Weighted clusters for the spin-1/2 Heisenberg model in a field on the face-centred cubic lattice, h = 1.5

Spins 1/2 sit on the infinite face-centred cubic lattice. Its 3D cell has one site (A), and A(1,0,0) is A shifted by (1,0,0) cells. Each cell's six bonds are equivalent, with J = 1: A–A(1,0,0), A–A(0,1,0), A–A(0,0,1), A–A(1,−1,0), A–A(1,0,1), A–A(0,1,1).
H = Σ J Sᵢ·Sⱼ − h Σ Sᶻᵢ counts each bond once, with h = 1.5 and ħ = 1. Bound the ground-state energy per site, e.

Bounds are rounded outwards (lower ones down, upper ones up), and a tiny safety margin can shift even round values. Gaps and percentages come from the printed numbers.

Let c be the mean of ⟨S·S⟩ over the bonds and m that of ⟨Sᶻ⟩ over the sites. Then e = 6c − 1.5 m. Let each bond take the field 0.125 |J| from each end. One bond splits by its total Sᶻ, with levels −0.75, 0.25, 0.125, 0.375. Term by term, e ≥ −6 × 0.75 = −4.5000.

Any state bounds e from above. These repeat a unit along the given cell vectors, perhaps with commuting or disjoint gates on top, so that interval arithmetic can evaluate them on the infinite lattice.
optimized unit | repeated by | e ≤
two unentangled spins | (1,0,0) (1,−1,1) (0,1,1) | −0.5703
two spins with 12 commuting gates exp(−iθSᶻSᶻ), one a bond, in local axes | (1,0,0) (1,−1,1) (0,1,1) | −0.7341
one 16-site cluster | (3,0,1) (1,−2,1) (0,2,2) | −0.6862
one 16-site cluster joined by four 4-site gates | (3,0,1) (1,−2,1) (0,2,2) | −0.7319

For Anderson's cluster bound, spread one cell's total couplings, 6 for c and −1.5 for m, over the matching terms in a cluster, to make an operator W. Averaged over its symmetry copies, ⟨W⟩ = e in the ground state, so e ≥ λ for its lowest eigenvalue λ. The weights can be tuned, and other terms added with weights that cancel over equivalent places, since neither changes that average. These are six of 49 clusters tried with tuned weights, each the best trade-off of bound and simplicity in its size range, except II, picked as a weaker contrast:
I, a triangle with two of its 22 neighbours: A, A(1,0,0), A(0,0,−1), A(0,1,0), A(0,−1,−1)
II, a square with two of its 26 neighbours: A, A(1,0,0), A(1,1,1), A(0,1,1), A(0,1,0), A(1,0,1)
III, a triangle with one of its 22 neighbours and three further sites: A, A(1,0,0), A(0,0,−1), A(0,1,0), A(0,2,0), A(−1,2,0), A(0,2,1)
IV, a triangle with six of its 22 neighbours: A, A(1,0,0), A(0,0,−1), A(0,1,0), A(0,−1,−1), A(1,−1,0), A(1,−1,−1), A(1,0,1), A(1,0,−1)
V, A with eleven of its twelve neighbours: A, A(−1,0,0), A(0,1,1), A(0,−1,−1), A(0,−1,0), A(0,0,1), A(−1,1,0), A(−1,0,−1), A(0,1,0), A(0,0,−1), A(1,−1,0), A(1,0,1)
VI, A with its twelve neighbours: A, A(1,0,0), A(−1,0,0), A(0,1,0), A(0,−1,0), A(0,0,1), A(0,0,−1), A(1,−1,0), A(−1,1,0), A(1,0,1), A(−1,0,−1), A(0,1,1), A(0,−1,−1)

The table has certified lower bounds on e, with the number of free weights in brackets. The gap is from a row's best bound to the best trial state's energy, relative to that energy's magnitude, 0.7341.
cluster | sites | bonds | equal weights | tuned weights | added pair terms | added three-site terms | gap | seconds
I | 5 | 8 | −1.6501 | −1.3501 (7) | −1.3463 (15) | −1.3236 (28) | 80% | 0.2
II | 6 | 12 | −1.5001 | none free | none free | none free | 104% | 0.3
III | 7 | 12 | −1.3572 | −1.1916 (2) | −1.1865 (4) | −1.1814 (7) | 61% | 0.6
IV | 9 | 21 | −1.2631 | −1.0897 (16) | −1.0803 (50) | −1.0544 (198) | 44% | 6
V | 12 | 31 | −1.2018 | −0.9664 (13) | −0.9627 (49) | −0.9523 (261)* | 30% | 51
VI | 13 | 36 | −1.1512 | −0.9393 (2) | −0.9385 (4) | not run | 28% | 4
A * marks a search that stopped early. On VI, tuned weights close 51% of the gap from −1.1512 and added pair terms 0.19%. The 5 sites of I beat the 6 of II by 0.1765.

Number the sites of VI from 1 to 13. Each row's terms share its weight evenly.
for | terms | equal weight | mean in a ground state of that W | tuned weight
c | 1–2, 1–3, 1–4, 1–5, 1–6, 1–7, 1–8, 1–9, 1–10, 1–11, 1–12, 1–13 | 2 | −0.125 | 3.766
c | 2–4, 2–7, 2–8, 2–10, 3–5, 3–6, 3–9, 3–11, 4–7, 4–9, 4–12, 5–6, 5–8, 5–13, 6–10, 6–12, 7–11, 7–13, 8–10, 8–13, 9–11, 9–12, 10–12, 11–13 | 4 | −0.182 | 2.234
m | 1 | −3/26 | −0.300 | −0.543
m | 2, 3, 4, 5, 6, 7, 8, 9, 10, 11, 12, 13 | −18/13 | 0.150 | −0.957
Equal weights let m be −0.300 on site 1 but 0.150 on the equivalent site 2. Tuning gives these two terms the weights −0.54 and −0.080, and both means become 0.074 in a mixture of the tuned W's lowest states. For total Sᶻ = 1/2, 3/2, 5/2, 7/2, 9/2, W's lowest levels are −0.9387, −0.9392, −0.9394, −0.9033, −0.8447, and no other sector goes below the least of them. With these rounded weights, interval Cholesky factorization proves W ≥ −0.9394, so e ≥ −0.9394. The table's −0.9393 comes from a separate certificate, with the weights tuned to seven decimals.

That optimum still tells apart operators that the lattice makes equivalent. Added terms equalize the set below, the best of up to four tried, using one of the two further free weights.
added terms | mean beforehand | weight
SˣSˣ + SʸSʸ on 1–2, 1–3, 1–4, 1–5, 1–6, 1–7, 1–8, 1–9, 1–10, 1–11, 1–12, 1–13 | −0.102 | −0.0971
SˣSˣ + SʸSʸ on 2–4, 2–7, 2–8, 2–10, 3–5, 3–6, 3–9, 3–11, 4–7, 4–9, 4–12, 5–6, 5–8, 5–13, 6–10, 6–12, 7–11, 7–13, 8–10, 8–13, 9–11, 9–12, 10–12, 11–13 | −0.093 | 0.0971
The four earlier weights are now 3.9899, 2.0101, −0.5716, −0.9284. With this rounding, W ≥ −0.9385, so e ≥ −0.9385, a gain of 0.0009.

So −0.9385 ≤ e ≤ −0.7341, which is 0.1638 to 0.3682 below the unentangled state's −0.5703. Diagonalizing 15 sites with periods (2,1,2) (2,−2,−1) (1,1,−1) gives an uncertified −0.6500, which the upper bound rules out for the infinite lattice.
uncertified mean | optimum of cluster VI | best trial state | difference × coefficient in e
c | −0.1383 | −0.1031 | 0.2112
m | 0.0726 | 0.0770 | −0.0066
The last column adds up to 0.2046, which differs from cluster VI's gap of 0.2044 owing to rounding.

Retuning cluster V, without added terms, at other values of h gives these bounds, beside its uncertified means:
h | e ≥ | c | m
0 | −0.9065 | −0.15 | 0.00
0.5 | −0.9148 | −0.15 | 0.03
1 | −0.9343 | −0.15 | 0.05
2 | −1.0103 | −0.14 | 0.10
2.5 | −1.0661 | −0.13 | 0.12
3.5 | −1.2211 | −0.10 | 0.18
Used as a trial state at another h, the original ground state has energy e + (−m)(h − 1.5), which can't be below that row's bound. Since e ≤ −0.7341, h = 3.5 gives m ≤ (−1.2211 + 0.7341)/(−2) ≤ 0.244 and h = 0 gives m ≥ (−0.9065 + 0.7341)/1.5 ≥ −0.115.